Vibrational levels v = 0 to 4 of ²⁶Mg¹⁹F⁻

The ¹Σ⁺ state of ²⁶Mg¹⁹F⁻, not rotating, is modelled in cm⁻¹ on the whole line by

H = −5.545 d²/dx² + V, V = 13400y² + 300y³ + 1200y⁴ + 900y⁵ + 300y⁶, y = 1 − e⁻ˣ < 1.

Here x = 1.9(r − 1.845) for a bond length r in Å, and the reduced mass 10.974 u gives the kinetic coefficient K = 5.545. V was fitted to CCSD(T)/def2-TZVPPD energies from 1.60 to 2.37 Å (rms error 1 cm⁻¹ about its unrounded minimum) and made to keep a single well outside that range; the rounded numbers define H.

Enclose the eigenvalues E₀ < … < E₄. Could a single Morse curve have these 5 levels? All claims are about this model, not about experiment.

Bounds, including derived ones and any figure marked "at least", are rounded outwards (lower ones down, upper ones up). Unless stated otherwise, widths and differences come from the printed numbers.

A lower bound on E₄ from a trial function needs one on E₅ first. The Morse curve M = 13600(y + 0.002)² − 16 lies under V, since V − M ≈ 15.95 − 54.4y − 200y² + 300y³ + 1200y⁴ + 900y⁵ + 300y⁶ is never negative for y ≤ 1 (Sturm's theorem). Its levels, 550.3234(v + ½) − 5.545(v + ½)² − 16, are lower bounds by the min–max principle: E₀ ≥ 257.7, E₁ ≥ 797.0, E₂ ≥ 1325.1, E₃ ≥ 1842.2, E₄ ≥ 2348.1 and E₅ ≥ 2843.0.

As trial functions take φ_v = exp(−(49.18 − v)x − 49.6e⁻ˣ) L_v^(98.36 − 2v)(99.2e⁻ˣ), with L a Laguerre polynomial. They are the eigenfunctions of a Morse curve close to 13642(y + 0.00161)², and their mean energies ε and variances σ² are rational. Kato's inequalities, ε − σ²/(β − ε) ≤ E_v ≤ ε + σ²/(ε − α) for E_(v−1) ≤ α < ε < β ≤ E_(v+1), pass each level's best bound so far to its neighbour. Going down, the first step is 2361.0792 − 96.318/(2843.0 − 2361.0792) for E₄. Going up from E₀ ≤ 271.627, the first step is 807.5746 + 39.75/535.9476 for E₁.

v | ε | σ² | lower | upper
0 | 271.6269 | 19.00 | 271.591 | 271.627
1 | 807.5746 | 39.75 | 807.499 | 807.649
2 | 1334.4048 | 42.49 | 1334.322 | 1334.486
3 | 1852.2113 | 45.21 | 1852.122 | 1852.299
4 | 2361.0792 | 96.318 | 2360.879 | 2361.269

Lehmann's method uses all functions at once: if (H − λ)(H − 2843.0) is negative on a j-dimensional space, at least j levels lie between λ and 2843.0, and as at most 5 lie below that, E_(5−j) > λ. Take exp(−(45.18 + k)x − 49.6e⁻ˣ) for k = 0, …, N − 1, which span φ₀ to φ₄ at N = 5. With Ritz values from above, the widths, in parts per million of the fundamental (536.0 cm⁻¹), are as follows. The first row is the table above, and the others are taken before rounding. Only the first row's time includes optimizing the exponents.

functions | E₀ | E₁ | E₂ | E₃ | E₄ | time
one each | 67 | 280 | 310 | 330 | 730 | 600 ms
N = 5 | 0.0070 | 0.36 | 24 | 65 | 340 | 6 ms
N = 9 | <0.001 | <0.001 | 0.0011 | 0.028 | 27 | 8 ms
N = 13 | <0.001 | <0.001 | <0.001 | <0.001 | 0.0029 | 10 ms

Combining the same 5 functions divides the width by 9600 for E₀, and by 2.1 for E₄. For v = 2, ε is provably below E_v (by 0.0067), so the mean alone would have been a false upper bound. The best of these enclosures for ²⁶Mg¹⁹F⁻, rounded outwards, are:

v | E_v | E_v − 2E_(v−1) + E_(v−2)
0 | [271.59714, 271.59715] | –
1 | [807.56445, 807.56446] | –
2 | [1334.41151, 1334.41152] | [−9.12027, −9.12023]
3 | [1852.20264, 1852.20265] | [−9.05595, −9.05591]
4 | [2360.99167, 2360.99168] | [−9.00212, −9.00208]

A Morse spectrum has equal second differences, so these levels are not one. Extrapolating it from the lowest three gives 6E₂ − 8E₁ + 3E₀ for v = 4. That lies in [2360.74480, 2360.74497], and is too low by at least 0.24 cm⁻¹.

Gaps and ratios use the printed bounds unless stated. Intermediate decimals and uncertified values are each rounded from full precision.